Local energies of the spin-(½, ½, 1) Ising branched chain with single-ion anisotropy and a field along x

Each cell n ∈ ℤ has spins aₙ, bₙ and cₙ of lengths ½, ½ and 1 (ħ = 1), and

H = Σₙ [−aᶻₙcᶻₙ − cᶻₙaᶻₙ₊₁ − aᶻₙbᶻₙ + 2 (cᶻₙ)² − 0.5 (aˣₙ + bˣₙ + cˣₙ)].

Bound the ground-state energy per cell, e, by Barta's inequality with Jastrow functions.

Bounds are rounded outwards (lower ones down, upper ones and ⟨H⟩ up), but values after ≈ are rounded to the nearest. Gaps come from the printed bounds.

No off-diagonal element in the z basis is positive. The ground state is then nonnegative, so for any ψ > 0, e is an average of the local energy Hψ/ψ per cell over configurations, and at least its minimum. For spins of length s and z component m, put ψ = φ Π √binomial(2s, s + m). A step from m to m ± 1 then contributes s ∓ m in place of a square root. A pattern lists the sites in the order a₁, b₁, c₁, a₂, … and repeats. In patterns, +, 0 and − are m = 1, 0 and −1.

For φ = 1 the local energy is −0.25 on ↑↑+, −1.25 on ↑↑0, 1.75 on ↑↑−, 0.25 on ↑↓+ and −0.75 on ↑↓0, and a search of all patterns finds nothing lower than −1.25.

For φ = Πₙ u^((cᶻₙ)²), lowering aᶻₙ multiplies φ by 1; lowering bᶻₙ, by 1; lowering cᶻₙ, by u^(−2cᶻₙ + 1) (with the values before the move).

pattern | local energy | at u = 3/7
↑↑+ | 0.25 − 0.5u⁻¹ | −0.9167
↑↑0 | −0.75 − 0.5u | −0.9643
↑↑− | 2.25 − 0.5u⁻¹ | 1.0833
↑↓+ | 0.75 − 0.5u⁻¹ | −0.4167
↑↓0 | −0.25 − 0.5u | −0.4643

Each piece of the local energy depends on at most three consecutive spins, so a configuration is a path through overlapping words, and the lowest is a cycle. The table shows a few, including the lowest from a search of them all, the pattern ↑↑0, so e ≥ −27/28 ≈ −0.9643.

For φ = Πₙ u^(2 aᶻₙbᶻₙ) v^((cᶻₙ)²) w^(2 cᶻₙaᶻₙ₊₁), lowering aᶻₙ multiplies φ by u^(−2bᶻₙ) w^(−2cᶻₙ₋₁); lowering bᶻₙ, by u^(−2aᶻₙ); lowering cᶻₙ, by v^(−2cᶻₙ + 1) w^(−2aᶻₙ₊₁).

pattern | local energy | at u = 8/5, v = 1/3, w = 5/4
↑↑+ | 0.75 − 0.25(u⁻¹w⁻² + u⁻¹) − 0.5v⁻¹w⁻¹ | −0.7063
↑↑0 | −0.25 − 0.5u⁻¹ − 0.25(vw⁻¹ + vw) | −0.7333
↑↑− | 2.75 − 0.25(u⁻¹ + u⁻¹w²) − 0.5v⁻¹w | 0.4746
↑↓+ | 1.25 − 0.5v⁻¹w⁻¹ − 0.25(uw⁻² + u) | −0.6060
↑↓0 | 0.25 − 0.25(vw⁻¹ + vw) − 0.5u | −0.7208
↑↑0↑↓+ | 0.5 − 0.125(u⁻¹w⁻² + u⁻¹ + vw⁻¹ + vw) − 0.25(v⁻¹w⁻¹ + u) | −0.7135
↑↓+↓↑− | 2.25 − 0.5v⁻¹w − 0.25(u + uw²) | −0.6500

With words of three spins, the search finds no cycle below the pattern ↑↑0, so e ≥ −11/15 ≈ −0.7333.

A matrix-product state of bond dimension 16 gives e ≤ −0.68928. Each row below optimizes one factor for every product of z components of its type and of even degree. Distances count places in the order above. The factors printed above were simplified, so a row of the same type can do better. A gap is the distance to −0.68928 as a fraction of that bound's depth below the infinite-temperature energy of 4/3.

products | factors | e ≥ | gap | some lowest patterns | ⟨H⟩ in ψ | time
one site | 1 | −0.958 | 13% | ↑↑+, ↑↑0 | −0.560 | 0.01 s
pairs, distance ≤ 1 | 4 | −0.726 | 1.8% | ↑↑+, ↑↑0, ↓↑0 | −0.668 | 0.02 s
pairs, distance ≤ 2 | 7 | −0.703 | 0.68% | ↑↑+, ↑↑0, ↑↓+ | −0.68853 | 0.05 s
pairs, distance ≤ 3 | 10 | −0.6958 | 0.32% | ↑↑0, ↓↑+, ↑↑+↑↑0 | −0.68892 | 0.07 s
pairs, distance ≤ 4 | 13 | −0.6948 | 0.27% | ↑↑0, ↓↑+, ↑↑+↑↑0 | −0.68890 | 0.2 s
pairs, distance ≤ 5 | 16 | −0.6948 | 0.27% | ↑↑0, ↓↑+, ↓↓0 | not computed | 0.8 s
degree ≤ 4, distance ≤ 2 | 10 | −0.702 | 0.63% | ↑↑+, ↑↑0, ↑↑− | −0.68834 | 0.09 s
degree ≤ 4, distance ≤ 3 | 23 | −0.6921 | 0.14% | ↑↑+, ↑↑0, ↓↓0 | −0.68924 | 0.3 s

So local energies and that state give −0.6921 ≤ e ≤ −0.68928. The lower bound comes from the optimized factors of the row “degree ≤ 4, distance ≤ 3”, by a separate certificate that is not printed. For comparison, locally translation-invariant density matrices on six spins give e ≥ −0.68956 (0.3 s), a gap of 0.00028, which is 10 times narrower than the 0.00282 of local energies. Altogether, with those density matrices, −0.68956 ≤ e ≤ −0.68928.